Bounds on the addition energy of a hexagonal antiprism in the Hubbard model

The 12 sites have one orbital each, and the 24 bonds are 1–2–…–12, 1–3, 1–11, 1–12, 2–4, 2–12, 3–5, 4–6, 5–7, 6–8, 7–9, 8–10, 9–11 and 10–12. The Hamiltonian is H = −t Σ hᵢⱼ + U Σ nᵢ↑nᵢ↓, where hᵢⱼ = Σσ (c†ᵢσ cⱼσ + h.c.) hops along a bond. Here t = −1 and U = 8, so energies are in units of |t|.

E(N) is the lowest energy of this finite lattice model with N electrons and any spin. We bound Δ = E(7) + E(5) − 2E(6).

Bounds are rounded outwards (lower ones down, upper ones up, after a tiny safety margin that can shift even round values). Differences and percentages come from the printed numbers.

The one-electron levels are −2 (four times), −0.732 (twice), 0 (three times), 2.732 (twice) and 4, so six free electrons leave an open shell, with six in the four orbitals at −2.

energy | N = 5 | N = 6 | N = 7 | second difference
free electrons | −10.000 | −12.000 | −14.000 | 0.000
least interaction energy | 0 | 0 | 0 | 0
best determinant found (upper bounds) | −8.732 | −9.464 | −9.464 | 0.732
Lanczos vector (upper bounds) | −9.111 | −10.211 | −10.742 | 0.569

The Lanczos vectors have spins 3/2, 0 and 1/2. To prove Δ > 0, lower bounds on E(5) and E(7) must add up to more than 2×(−10.211) = −20.422. For each N we minimize ⟨H⟩ over moments for which ⟨A†B⟩ is a positive semidefinite matrix and ⟨A†(Σnᵢ − N)⟩ = 0, averaging over the 24 permutations of the sites that preserve H, and verify the dual solution in interval arithmetic. For N = 5 and 7 every multiplet has a member with total Sᶻ = ½, so that is fixed too. At odd N, operators that lead to an impossible sector are set to annihilate the state. Rung 0 draws A and B from 1, cᵢσ, nᵢ, nᵢ↑nᵢ↓, cᵢ↑cᵢ↓ and the spins Sᵢ, and each later rung adds a family, all together with adjoints, spin-rotated images and i ↔ j.

rung | added | most moments | seconds | E(5) ≥ | E(6) ≥ | E(7) ≥ | Δ ≥ | Δ ≤
0 | – | 63 | 0.5 | −10.001 | −12.001 | −14.001 | −3.580 | 4.149
1 | nᵢ↓cᵢ↑ on the 12 sites | 87 | 0.6 | −10.001 | −12.001 | −12.661 | −2.240 | 4.149
2 | Sᶻᵢcⱼ↑ + S⁻ᵢcⱼ↓ on the 24 bonds | 281 | 3.5 | −9.860 | −11.096 | −11.782 | −1.220 | 2.339
3 | Sᶻᵢcₖ↑ + S⁻ᵢcₖ↓ on the 24 pairs i, k two bonds apart | 649 | 11 | −9.614 | −10.806 | −11.587 | −0.779 | 1.759
4 | S⁺ᵢcⱼ↓ on the 24 bonds | 1112 | 36 | −9.603 | −10.805 | −11.565 | −0.746 | 1.757
5 | Sᵢ×Sⱼ on the 24 bonds | 1152 | 27 | −9.603 | −10.805 | −11.565 | −0.746 | 1.757
6 | c†ᵢσ cⱼσ′ and cᵢσ cⱼσ′ on the 24 bonds | 1466 | 36 | −9.586 | −10.793 | −11.542 | −0.706 | 1.733
7 | nᵢcⱼ↑ on the 24 bonds | 2021 | 118 | −9.564 | −10.765 | −11.506 | −0.648 | 1.677

No rung decides the sign of Δ, which the trial states put at 0.569. The last brackets on the three energies are 0.453, 0.554 and 0.764 wide, which makes that on Δ 2.325 wide, or 409% of the trial states' |Δ|.

Rung 7 gives these bounds when it is told less about the sector.

rung 7 with | E(5) ≥ | E(6) ≥ | E(7) ≥ | Δ ≥ | Δ ≤
no condition on Sᶻ | −9.584 | −10.765 | −11.571 | −0.733 | 1.677
only ⟨Σnᵢ⟩ = N | −9.584 | −10.766 | −11.572 | −0.734 | 1.679

These are some of the last rung's uncertified moments, with the symmetry-averaged trial states' in brackets.

moment | N = 5 | N = 6 | N = 7
⟨n₁⟩ | 0.417 (0.417) | 0.500 (0.500) | 0.583 (0.583)
Σ⟨nᵢ↑nᵢ↓⟩ | 0.012 (0.029) | 0.037 (0.062) | 0.076 (0.128)

Around other electron numbers, rung 7 gives:

N | E(N) ≥ | E(N) ≤ | Δ ≥ | trial Δ | Δ ≤
2 | −4.001 | −3.999 | – | – | –
3 | −6.001 | −5.999 | −0.004 | 0.000 | 0.004
4 | −8.001 | −7.999 | 0.433 | 0.888 | 0.892
5 | −9.564 | −9.111 | −0.544 | 0.012 | 0.918
6 | −10.765 | −10.211 | −0.648 | 0.569 | 1.677
7 | −11.506 | −10.742 | −1.169 | 0.086 | 1.614
8 | −11.888 | −11.187 | −0.719 | 0.825 | 2.227
9 | −11.587 | −10.807 | −0.857 | 0.931 | 2.491
10 | −10.583 | −9.496 | – | – | –